Casimir bounds for Fe₈ as a sulfide-bridged doubly bridged double cubane

Sites 1, 2, 7, 8 are Fe²⁺ (s = 2); sites 3, 4, 5, 6 are Fe³⁺ (s = 5/2). H = Σ J Sᵢ·Sⱼ over 14 bonds (model values, cm⁻¹):
J = 250 on 1–3, 1–4, 2–3, 2–4, 3–4, 5–6, 5–7, 5–8, 6–7, 6–8
J = 200 on 3–6, 4–5
J = 150 on 1–2, 7–8
Bound E₀, the lowest of its 810,000 energies, by splitting H into solvable pieces.

Bounds, including those in the coupled state's steps, are rounded outwards (lower ones down, upper ones up). Gaps, the slack and its shares come from the printed numbers.

If H is a sum of pieces, E₀ is at least the sum of their lowest eigenvalues. S(A) sums the spins on the sites A, so S(A)² = Σ s(s+1) + 2Σ Sᵢ·Sⱼ. Two such spins of sizes a and b, coupled to c (written a ⊗ b → c), have S(A)·S(B) = [c(c+1) − a(a+1) − b(b+1)]/2. Images are under the 16 symmetries generated by (7 8), (3 4)(5 6), (1 2) and (1 7)(2 8)(3 5)(4 6).

Minimizing each bond, E₀ ≥ −2×150×2×(2 + 1) − 8×250×2×(5/2 + 1) − 2×250×(5/2)×(5/2 + 1) − 2×200×(5/2)×(5/2 + 1) = −23675. That would need S₃·S(1,2,4,6) = −2×7 − 2×8.75 = −31.5, below its minimum −25.

A star is a site with some of its neighbours. A linear program shares the couplings among stars:
  100 S₃·S(1,2,4,6) ≥ −100×(5/2)×(9 + 1) = −2500; likewise S₄·S(1,2,3,5), S₅·S(4,6,7,8) and S₆·S(3,5,7,8)
  75 S₁·S(2,3,4) ≥ −75×2×(7 + 1) = −1200; likewise S₂·S(1,3,4), S₇·S(5,6,8) and S₈·S(5,6,7)
  25 S₃·S(1,2,4) ≥ −25×(5/2)×(13/2 + 1) = −468.75; likewise S₄·S(1,2,3), S₅·S(6,7,8) and S₆·S(5,7,8)
  50 S₁·S(3,4) ≥ −50×2×(5 + 1) = −600; likewise S₂·S(3,4), S₇·S(5,6) and S₈·S(5,6)
Pairs in several pieces get their full J: 2×75 = 150 on 1–2; 100 + 75 + 50 + 25 = 250 on 1–3; 2×100 + 2×25 = 250 on 3–4; 2×100 = 200 on 3–6 (and pairs equivalent by symmetry). So E₀ ≥ −4×2500 − 4×1200 − 4×468.75 − 4×600 = −19075. No weights do better: ⟨Sᵢ·Sⱼ⟩ = −4 on 1–2, 7–8; −6 on 1–3, 1–4, 2–3, 2–4, 5–7, 5–8, 6–7, 6–8; −6.75 on 3–4, 5–6; −6.25 on 3–6, 4–5 obeys all such inequalities at this energy. But it makes S(1,2,3,4)² = 29.5 + 2×(−4 − 4×6 − 6.75) = −40, below its minimum 0.

Adding triangles and tetrahedra:
  125 S(1,2,3,4)² ≥ 0; likewise S(5,6,7,8)²
  −100 S₁·S₂ ≥ −100×2×2 = −400; likewise S₇·S₈
  200 S₃·S₆ ≥ −200×(5/2)×(5/2 + 1) = −1750; likewise S₄·S₅
Pairs in several pieces get their full J: 250 − 100 = 150 on 1–2 (and pairs equivalent by symmetry). Subtract the squares' s(s+1) terms, 500×6 + 500×8.75 = 7375. So E₀ ≥ −2×400 − 2×1750 − 7375 = −11675. Bicliques such as S(1,2)·S(3,4) gain nothing.

S(A)², S(B)² and S(A)·S(B) commute, so mixed pieces are solvable too, bonded or not:
  100 S₃·S(1,2,4,6) + 22 S(1,2,4,6)² is least at 5/2 ⊗ 5 → 5/2: 100×(−15) + 22×30 = −840 [4 images]
  −44 S₃·S(5,7,8) + 22 S(5,7,8)² is least at 5/2 ⊗ 5/2 → 5: −44×6.25 + 22×8.75 = −82.5 [4 images]
  62 S₁·S(3,4) + 12.5 S(3,4)² is least at 2 ⊗ 4 → 2: 62×(−10) + 12.5×20 = −370 [4 images]
  −26 S₁·S₂ ≥ −26×2×2 = −104; likewise S₇·S₈
Pairs in several pieces get their full J: 4×44 − 26 = 150 on 1–2; 100 + 62 + 2×44 = 250 on 1–3; 44 − 44 = 0 on 1–5; 2×100 + 2×25 = 250 on 3–4; 2×44 − 2×44 = 0 on 3–5; 2×100 = 200 on 3–6 (and pairs equivalent by symmetry). Subtract the squares' s(s+1) terms, 364×8.75 + 352×6 = 5297. So E₀ ≥ −4×840 − 4×82.5 − 4×370 − 2×104 − 5297 = −10675.

Any state's mean energy bounds E₀ from above. A collinear state with 3, 4, 7, 8 down frustrates 1–2, 3–4, 5–6, 7–8 and gives −10×1250 + 2×600 + 2×1562.5 = −8175. In a coupled state Sᵢ acts as gᵢS(A) (projection theorem), with g = 1 at first. Joining A to B adds the energy K times the product S(A)·S(B), where K = Σ J gᵢgⱼ over the bonds between them:
  Align S(1,2,6) to 13/2: g = 4/13 for s = 2 and 5/13 for s = 5/2, inner bonds 150×4 = 600.
  Align S(4,7,8) to 13/2: g = 4/13 for s = 2 and 5/13 for s = 5/2, inner bonds 150×4 = 600.
  S(4,7,8) with S₅, 13/2 ⊗ 5/2 → 4: product (20 − 48.75 − 8.75)/2 = −18.75, K = 200×(5/13) + 2×250×(4/13) = 3000/13, energy −56250/13; g scales by (48.75 − 18.75)/20 = 3/2 and −1/2.
  S(1,2,6) with S(4,5,7,8), 13/2 ⊗ 4 → 5/2: product (8.75 − 48.75 − 20)/2 = −30, K = 2×250×(4/13)×(15/26) + 250×(−1/2)×(5/13) + 2×250×(5/13)×(6/13) = 21875/169, energy < −3883; g scales by (48.75 − 30)/8.75 = 15/7 and −8/7.
  S(1,2,4…8) with S₃, 5/2 ⊗ 5/2 → 0: product (0 − 8.75 − 8.75)/2 = −8.75, K = 2×250×(60/91) + 250×(−60/91) + 200×(75/91) = 30000/91, energy −37500/13.
So E₀ ≤ 2×600 − 56250/13 − 3883 − 37500/13 < −9894, with S = 0.

method | certified E₀ | relative gap to −10377
14 bonds | ≥ −23675 | 128%
+ 60 stars | ≥ −19075 | 84%
+ 10 triangles and tetrahedra | ≥ −11675 | 13%
+ 7 bicliques | ≥ −11675 | 13%
14 pieces as above | ≥ −10675 | 2.9%
SDP, ⟨O†O⟩ ≥ 0 for O linear in the spins (7 moments, <0.1 s) | ≥ −12076 | 16%
SDP, O quadratic (67 moments, <0.1 s) | ≥ −10503 | 1.2%
collinear | ≤ −8175 | 21%
coupled | ≤ −9894 | 4.7%
matrix-product state (34 multiplets kept, S = 0, 0.8 s) | ≤ −10377 | 0

Uncertified ⟨Sᵢ·Sⱼ⟩, averaged over images, in the matrix-product state (coupled state in brackets): 4.00 (4.00) on 1–2, −5.12 (−5.55) on 1–3, 3.02 (5.77) on 3–4, −7.15 (−7.21) on 3–6. The last split's slack, −10377 + 10675 = 298, divides among its pieces by how far their means in that state (from unrounded correlations) exceed their minima:
piece | mean | minimum | share with images
62 S₁·S(3,4) + 12.5 S(3,4)² | −340 | −370 | 40%
100 S₃·S(1,2,4,6) + 22 S(1,2,4,6)² | −814 | −840 | 35%
−44 S₃·S(5,7,8) + 22 S(5,7,8)² | −64.2 | −82.5 | 25%
−26 S₁·S₂ | −104 | −104 | 0%